Ground-state bootstrap of an anharmonic well in a magnetic field

A spinless particle of unit mass and charge moves in ℝ², with ħ = 1, in a uniform field B = 2 across the plane. H = ½(p − A)² + V, with A = ½B(−y, x) and
  V = (x² + y²) − (x² + y²)² + 0.5x²y² + 0.5(x² + y²)³.
Bound the ground energy E₀ on both sides.

Bounds, including those on V and trial energies, are rounded outwards (lower ones down, upper ones up). Widths and growth factors come from the printed numbers.

Expanded,
  H = 0.5p_x² + 0.5p_y² − xp_y + yp_x + 0.5x⁶ + 1.5x⁴y² + 1.5x²y⁴ + 0.5y⁶ − x⁴ − 1.5x²y² − y⁴ + 1.5x² + 1.5y².
Means are averaged over the symmetries (x, y) → (−x, −y); y → −y with complex conjugation; (x, y) → (y, −x). The equations of motion are
  i[H, x] = p_x + y
  i[H, y] = p_y − x
  i[H, p_x] = p_y − 3x⁵ − 6x³y² − 3xy⁴ + 4x³ + 3xy² − 3x
  i[H, p_y] = −p_x − 3x⁴y − 6x²y³ − 3y⁵ + 3x²y + 4y³ − 3y
and stationarity gives
  O = xp_x: ⟨p_x²⟩ + ⟨xp_y⟩ + ⟨yp_x⟩ − 3⟨x⁶⟩ − 6⟨x⁴y²⟩ − 3⟨x²y⁴⟩ + 4⟨x⁴⟩ + 3⟨x²y²⟩ − 3⟨x²⟩ = 0
  O = yp_y: ⟨p_y²⟩ − ⟨xp_y⟩ − ⟨yp_x⟩ − 3⟨x⁴y²⟩ − 6⟨x²y⁴⟩ − 3⟨y⁶⟩ + 3⟨x²y²⟩ + 4⟨y⁴⟩ − 3⟨y²⟩ = 0
No operator lowers the ground energy, so ⟨O†[H, O]⟩ ≥ 0:
  O = x − iy: −⟨xp_y⟩ + ⟨yp_x⟩ + ⟨x²⟩ + ⟨y²⟩ + 1 ≥ 0
  O = p_x + ip_y: −⟨p_x²⟩ − ⟨p_y²⟩ + 3⟨x⁵p_y⟩ − 3⟨x⁴yp_x⟩ + 6⟨x³y²p_y⟩ − 6⟨x²y³p_x⟩ + 3⟨xy⁴p_y⟩ − 3⟨y⁵p_x⟩ − 4⟨x³p_y⟩ + 3⟨x²yp_x⟩ − 3⟨xy²p_y⟩ + 4⟨y³p_x⟩ + 3⟨xp_y⟩ − 3⟨yp_x⟩ + 9⟨x⁴⟩ + 18⟨x²y²⟩ + 9⟨y⁴⟩ − 7.5⟨x²⟩ − 7.5⟨y²⟩ + 3 ≥ 0
  O = p_x − ip_y: ⟨p_x²⟩ + ⟨p_y²⟩ − 3⟨x⁵p_y⟩ + 3⟨x⁴yp_x⟩ − 6⟨x³y²p_y⟩ + 6⟨x²y³p_x⟩ − 3⟨xy⁴p_y⟩ + 3⟨y⁵p_x⟩ + 4⟨x³p_y⟩ − 3⟨x²yp_x⟩ + 3⟨xy²p_y⟩ − 4⟨y³p_x⟩ − 3⟨xp_y⟩ + 3⟨yp_x⟩ + 9⟨x⁴⟩ + 18⟨x²y²⟩ + 9⟨y⁴⟩ − 7.5⟨x²⟩ − 7.5⟨y²⟩ + 3 ≥ 0
  O = p_x − ix: −⟨p_x²⟩ + ⟨xp_y⟩ − ⟨yp_x⟩ − 3⟨x⁶⟩ − 6⟨x⁴y²⟩ − 3⟨x²y⁴⟩ + 11.5⟨x⁴⟩ + 12⟨x²y²⟩ + 1.5⟨y⁴⟩ − 9⟨x²⟩ − 1.5⟨y²⟩ + 2 ≥ 0
  O = p_y − iy: −⟨p_y²⟩ + ⟨xp_y⟩ − ⟨yp_x⟩ − 3⟨x⁴y²⟩ − 6⟨x²y⁴⟩ − 3⟨y⁶⟩ + 1.5⟨x⁴⟩ + 12⟨x²y²⟩ + 11.5⟨y⁴⟩ − 1.5⟨x²⟩ − 9⟨y²⟩ + 2 ≥ 0
Products of x and p are Weyl-ordered.

The lowest Landau level and V ≥ −0.001, which a sum of squares proves, give E₀ ≥ 0.999. With mixed moments, H equals 1.45 + v†Gv, where the positive pivots of G's Gaussian elimination show that it is a sum of squares:
  v = (p_y, ip_x, iy³, xy², x³, iy, x), G = [0.5, −0.31, 0, 0, 0, −0.78, −0.5; −0.31, 0.5, 0, 0.23, 0.11, 0.5, 0.67; 0, 0, 0.5, 0, 0, −0.5, 0; 0, 0.23, 0, 1.5, 0.75, 0.01, −0.75; 0, 0.11, 0, 0.75, 0.5, 0.01, −0.5; −0.78, 0.5, −0.5, 0.01, 0.01, 1.73, 0.8; −0.5, 0.67, 0, −0.75, −0.5, 0.8, 1.83], pivots ≈ 0.50, 0.31, 0.50, 1.3, 0.12, 0.012, 0.018
So E₀ ≥ 1.45.

By themselves, squares O†O with O above weight 3 add nothing, since their leading terms can't cancel. They count in the rows that impose both ⟨O†O⟩ ≥ 0 and ⟨O†[H, O]⟩ ≥ 0. The weights are 1 for x and y and 3 for each momentum. The table has the least and greatest ⟨H⟩ that the constraints allow, for all O up to a weight, from exactly checked semidefinite duals. The width between them is relative to E₀ − min V ≈ 1.62.

constraints | free moments | lower | upper | width | seconds
squares only | 9 | 1.48 | none | — | 0.01
both, weight 3 | 11 | 1.48 | 2.17 | 0.43 | 0.04
both, weight 4 | 18 | 1.586 | 1.74 | 0.095 | 0.07
both, weight 5 | 28 | 1.6202 | 1.6291 | 0.0055 | 0.2
both, weight 6 | 37 | 1.621127 | 1.62143 | 1.9×10⁻⁴ | 0.5
both, weight 7 | 52 | 1.62122147 | 1.62122227 | 4.9×10⁻⁷ | 1

A trial state with 46 oscillator states a mode gives E₀ ≤ 1.62122157. With constraints left out at weight 5, each bound's distance from the opposite end of the best interval, [1.62122147, 1.62122157], grows by the factor in brackets:

restriction | lower | upper
momenta appear in no product | 1.595 (×26) | 2.13 (×65)
no O above weight 3 mixes variables | 1.587 (×33) | 1.76 (×18)
⟨O†[H, O]⟩ ≥ 0 only to weight 4, stationarity kept | 1.6202 (×1.0) | 1.668 (×5.9)
⟨O†O⟩ only to weight 4 | 1.587 (×33) | 1.73 (×14)

With ⟨H⟩ at most the trial state's energy, the constraints bound other means, beside uncertified values.

mean of | certified at weight 5 | an optimum with squares only
L = xp_y − yp_x | [−0.0003, 0.0022] | 0.0011
x² + y² | [0.5460, 0.5518] | 0.60
(x² + y²)² | [0.5491, 0.5542] | 0.72

The trial states (x + iy)ᵐ exp(−(x² + y²)/4v) have energies
  m = 0: 0.25/v + 3v − 7.5v² + 24v³ ≤ 1.657 at v = 0.25
  m = 1: 0.5/v − 1 + 6v − 22.5v² + 96v³ ≤ 2.526 at v = 0.22
At B = 0, weight 5 and a trial state put the ground energy in [1.3299, 1.3323], so the diamagnetic shift is in [0.28892, 0.29133]. In other fields, at weight 5:

B | E₀ | ⟨xp_y − yp_x⟩
1 | [1.405, 1.418] | [−0.0028, 0.0066]
3 | [1.9412, 1.9470] | [−0.0006, 0.0070]
4 | [2.3334, 2.3366] | [−0.0002, 0.0053]